Is there a gap in a qutrit chain with the moves 02 ↔ 20 and 12 ↔ 21?

Each site of an infinite chain has the states |0⟩, |1⟩, |2⟩, and H = Σhᵢ, where hᵢ acts on 2 consecutive sites as 2P₁ + 3P₂ + P₃, with orthogonal projectors on
P₁: |02⟩ + 2|20⟩
P₂: |12⟩ − 2|21⟩
P₃: the span of |01⟩, |10⟩, |22⟩
Bound Δ, the infimum of the positive spectrum over all finite defects and domain walls between zero-energy states.

All bounds are rounded outwards (lower ones down, upper ones up). The percentage width comes from the printed bounds, as does the percentage after “at least”, which is rounded down.

The moves conserve the counts N(1) and N(2). Up to period 3, the repeating patterns on which no term acts are 0 and 1.

Upper bounds. H maps a finite defect in such patterns only to other shapes and positions of it, and any positive level among these is at least Δ (z is the Bloch phase per step, tried at ±1). A search of hundreds of defects for low levels gave these examples:
- …000 111… cannot move. On it H = 1.
- …111 2 111… only hops, in steps of 1. On it 5H = 15 − 6z − 6z⁻¹. At z = 1 this is 3/5.
- …000 2 000… only hops, in steps of 1. On it 5H = 10 + 4z + 4z⁻¹. At z = −1 this is 2/5.

On 3 sites, h₁+h₂ splits the strings on which it acts into connected classes:
001 (and 3 more with this spectrum): 1
002 020 200: [[2,4,0], [4,10,4], [0,4,8]]/5, eigenvalues 0, 6/5, 14/5
010 (and 2 more with this spectrum): 2
012 021 201: [[8,−6,0], [−6,14,4], [0,4,13]]/5, characteristic polynomial 25x³ − 175x² + 346x − 172, eigenvalues 0.753, 2.34, 3.91
022 202 220: [[7,4,0], [4,10,4], [0,4,13]]/5, characteristic polynomial (x − 2)(25x² − 100x + 59), eigenvalues (10 − √41)/5, 2, (10 + √41)/5
102 120 210: [[7,4,0], [4,11,−6], [0,−6,17]]/5, characteristic polynomial 25x³ − 175x² + 331x − 157, eigenvalues 0.721, 2.07, 4.21
112 121 211: [[3,−6,0], [−6,15,−6], [0,−6,12]]/5, eigenvalues 0, 9/5, 21/5
122 212 221: [[8,−6,0], [−6,15,−6], [0,−6,17]]/5, characteristic polynomial 25x³ − 200x² + 439x − 228, eigenvalues 0.754, 2.61, 4.64

A short certificate, checked exactly, is M = {h₁,h₂} + ΣᵢΣ_P aᵢ(P) g(P) Pᵢ ≥ 0, where h = Σg(P) P:
projector | g | a₁, a₂ | g − Σa
P₁ | 2 | 0.88, 0.88 | 0.24
P₂ | 3 | 1.4, 1.36 | 0.24
P₃ | 1 | 0.38, 0.38 | 0.24
The anticommutators have total weight 1 at distance 1, as in H², and farther terms commute and have products ≥ 0. So the translates of M add up to at most H² − 0.24H, and Δ ≥ 0.24. On each class of connected states on which a term acts, M is
001 (and 3 more with this spectrum): 19/50
002 020 200: [[44,128,80], [128,380,248], [80,248,176]]/125, eigenvalues 0, 12/125, 588/125
010 (and 2 more with this spectrum): 69/25
012 021 201: [[599,−828,−240], [−828,1384,856], [−240,856,1247]]/250, eigenvalues 0.000967, 2.92, 10.0
022 202 220: [[383,456,160], [456,760,696], [160,696,1247]]/250, eigenvalues 0.00102, 2.16, 7.40
102 120 210: [[383,496,−240], [496,1042,−1200], [−240,−1200,2135]]/250, eigenvalues 0.00227, 2.27, 12.0
112 121 211: [[102,−294,180], [−294,873,−570], [180,−570,420]]/125, characteristic polynomial x(3125x² − 34875x + 10962), eigenvalues 0, 0.324, 10.8
122 212 221: [[605,−900,360], [−900,1764,−1428], [360,−1428,2111]]/250, eigenvalues 0.00781, 3.40, 14.5

Lower bounds. Let εₘ be the least nonzero level of m consecutive terms with open ends. Terms more than 1 apart commute, so their products are ≥ 0, and ‖h‖ ≤ 3. Squaring the block and adding its translates, as Knabe did, then gives Δ ≥ (mεₘ − 3)/(m − 1). Gosset and Mozgunov's weights j(m + 1 − j) on the terms give (ε₇ − 1/4) at m = 7. More flexibly, a semidefinite program makes Σᵢⱼhᵢhⱼ/(m − |i − j|) − γΣhᵢ/m + Y⊗1 − 1⊗Y ≥ 0 on the block, where Y acts on the excited states of m − 1 terms, within each class of strings that they connect. Over all translates Y cancels and only distant products are missing, so H² ≥ γH and Δ ≥ γ.
m | largest matrix | εₘ ≥ | in the class of | Knabe | Gosset–Mozgunov | unknowns in Y | γ | seconds
2 | 3 | 0.7193 | 022 | none | none | 5 | 0.399999 | 0.06
3 | 6 | 0.6028 | 0022 | none | none | – | not run | 0.02
4 | 10 | 0.5423 | 00022 | none | none | – | not run | 0.04
5 | 20 | 0.5064 | 000022 | none | 0.0851 | – | not run | 0.1
6 | 35 | 0.4831 | 0000022 | none | 0.167 | – | not run | 0.3
7 | 70 | 0.4670 | 00000022 | 0.0448 | 0.217 | – | not run | 0.8

What mattered at m = 2. Each version of that inequality is limited by a worst block state (uncertified), whose products at distance 0, 1, … add up to about the best γ, in units of its energy. With Y = 0 it has 36, 64% of its energy on successive terms, whereas Y forces equal shares.
version | % of its energy in the leading parts of h | products by distance | γ
Y = 0 | P₃: 75, P₁: 25 | 1.248, −1.005 | 0.242
full | P₁: 100 | 2.000, −1.600 | 0.399999

So 0.399999 ≤ Δ ≤ 2/5, a width of under 0.001% of the upper bound. The level ε₇ exceeds Δ by at least 16%.